Making a bootstrap see the offset charge of a circuit of four Josephson junctions on three islands

Superconducting islands 1, 2 and 3 and the ground, 0, are joined by the junctions 1–0, 1–2, 1–3 (flux phase π) and 3–0. A junction of the default area, 1, has capacitance C and Josephson energy 0.5, in units of e²/2C. A further capacitance C joins each of 1–0, 2–0 and 3–0. H = 4(n − g)ᵀc⁻¹(n − g) + V, where c is the capacitance matrix in units of C, nⱼ = −i ∂/∂φⱼ counts Cooper pairs, with no cut-off, the offset charges are g = (0.4, 0.75, 0.75), and
  V = −0.5 cos φ₁ − 0.5 cos φ₃ + 0.5 cos(φ₁ − φ₃) − 0.5 cos(φ₁ − φ₂).
Bound the ground energy E₀.

Bounds, including those on the charging energy, ε and the shift, are rounded outwards (lower ones down, upper ones up). Gaps and percentages come from the printed numbers.

Here c = [4, −1, −1; −1, 2, 0; −1, 0, 3], so the charging energy at g = 0 is (24n₁² + 24n₁n₂ + 16n₁n₃ + 44n₂² + 8n₂n₃ + 28n₃²)/19. With the offsets it is (600n₁² + 600n₁n₂ + 400n₁n₃ + 1100n₂² + 200n₂n₃ + 700n₃² − 1230n₁ − 2040n₂ − 1360n₃ + 1521)/475. With uⱼ = exp(iφⱼ), n − g has the same commutators as n, so squares alone can't prove more than the ground energy at g = 0. But charges are integers, which makes each of these products P nonnegative:
  n₁(n₁ − 1), n₂(n₂ − 1), n₃(n₃ − 1), (n₁ + n₂ − 1)(n₁ + n₂ − 2), (n₁ + n₃ − 1)(n₁ + n₃ − 2), (n₂ + n₃ − 1)(n₂ + n₃ − 2), (n₁ − n₃)(n₁ − n₃ + 1), (n₁ − n₂)(n₁ − n₂ + 1), (n₂ − n₃)(n₂ − n₃ − 1), (n₁ + n₂ + n₃ − 1)(n₁ + n₂ + n₃ − 2)

Subtracting
  0.3n₁(n₁ − 1) + 0.6n₂(n₂ − 1) + 0.4n₃(n₃ − 1)
leaves the charging energy (915n₁² + 1200n₁n₂ + 800n₁n₃ + 1630n₂² + 400n₂n₃ + 1020n₃² − 2175n₁ − 3510n₂ − 2340n₃ + 3042)/950, which is at least 0.2197 for all real n. Its offset can only raise the energy, so E₀ ≥ 0.2197 + min ε, where ε is the local energy of any exp F under (183n₁² + 240n₁n₂ + 160n₁n₃ + 326n₂² + 80n₂n₃ + 204n₃²)/190 + V. Take
  F = 0.31 cos φ₁ + 0.29 cos φ₃ − 0.26 cos(φ₁ − φ₃) + 0.27 cos(φ₁ − φ₂)
  ∂₁F = −0.31 sin φ₁ + 0.26 sin(φ₁ − φ₃) − 0.27 sin(φ₁ − φ₂)
  ∂₂F = 0.27 sin(φ₁ − φ₂)
  ∂₃F = −0.29 sin φ₃ − 0.26 sin(φ₁ − φ₃)
  ε = (−696980 − 578408 cos φ₁ − 105462 cos φ₂ − 550764 cos φ₃ + 175863 cos 2φ₁ + 143840 cos(φ₁ + φ₃) + 575760 cos(φ₁ − φ₃) − 447400 cos(φ₁ − φ₂) + 32292 cos(φ₂ − φ₃) + 171564 cos 2φ₃ − 166036 cos(2φ₁ − φ₃) + 105462 cos(2φ₁ − φ₂) − 186992 cos(φ₁ − 2φ₃) + 62640 cos(φ₁ − φ₂ + φ₃) − 62640 cos(φ₁ − φ₂ − φ₃) + 153452 cos(2φ₁ − 2φ₃) − 32292 cos(2φ₁ − φ₂ − φ₃) + 196101 cos(2φ₁ − 2φ₂))/3800000
A sum of squares proves ε ≥ −0.46, so E₀ ≥ −0.2403. On the charge states (−1, 1, 1), (0, 1, 0), (0, 1, 1), (1, 0, 1), (1, 1, 0), (1, 1, 1),
  H = [951/475, 0.25, −0.25, 0, 0, 0; 0.25, 581/475, −0.25, 0, −0.25, 0; −0.25, −0.25, 121/475, −0.25, 0.25, −0.25; 0, 0, −0.25, 631/475, 0, 0; 0, −0.25, 0.25, 0, 1.16, −0.25; 0, 0, −0.25, 0, −0.25, 491/475],
and the vector (0.11, 0.16, 1, 0.2, −0.14, 0.22) gives E₀ ≤ 0.050.

Level L imposes ⟨O†O⟩ ≥ 0 on products of up to L of V's exponentials, or up to L − 1 and one charge, and ⟨O†PO⟩ ≥ 0 on products of up to L − 1. The duals are checked exactly. The gap is the distance to the best upper bound, relative to the shift E₀(g) − E₀(0) ≈ 0.217.

L | free moments | lower bound without P | with P | gap | seconds
1 | 38 | −0.37 | −0.23 | 1.0 | 0.07
2 | 340 | −0.2330 | −0.0186 | 0.023 | 7

A trial state with all |nⱼ| ≤ 9 gives E₀ ≤ −0.0136. At g = 0, the last bound without P and a similar trial state put E₀(0) in [−0.2330, −0.2307], so the shift lies in [0.2121, 0.2194]. At level 2 the heaviest term with P is about 0.98 O†PO, with P = n₂(n₂ − 1) and O ≈ 1 − 0.1u₁ + 0.1u₁⁻¹ − 0.1u₁⁻¹u₂, rounded to tenths and without any smaller terms.

kept at level 2 (selected cases) | lower bound | part of the full gain
no P | −0.2330 | 0%
only ⟨P⟩ ≥ 0 | −0.0839 | 69.5%
only single islands' P | −0.0194 | 99.6%
only P = n₁(n₁ − 1) | −0.1242 | 50.7%
only P = n₂(n₂ − 1) | −0.1210 | 52.2%
only P = n₃(n₃ − 1) | −0.1621 | 33.1%
only P = (n₁ + n₂ − 1)(n₁ + n₂ − 2) | −0.2145 | 8.6%
only P = (n₁ + n₃ − 1)(n₁ + n₃ − 2) | −0.2195 | 6.3%
only P = (n₂ + n₃ − 1)(n₂ + n₃ − 2) | −0.1206 | 52.4%
only P = (n₁ + n₂ + n₃ − 1)(n₁ + n₂ + n₃ − 2) | −0.2267 | 2.9%
everything | −0.0186 | 100%

The last optimum without P has ⟨n⟩ = g, and its least ⟨P⟩ is ⟨(n₂ + n₃ − 1)(n₂ + n₃ − 2)⟩ = −0.18, which no integer charge allows.

As the first offset varies, with the products P shifted to follow it:

g₁ | E₀, from level 2 and a trial state
0 | [−0.0022, 0.0031]
0.2 | [−0.0497, −0.0455]
0.6 | [0.0782, 0.0851]
0.8 | [0.1035, 0.1115]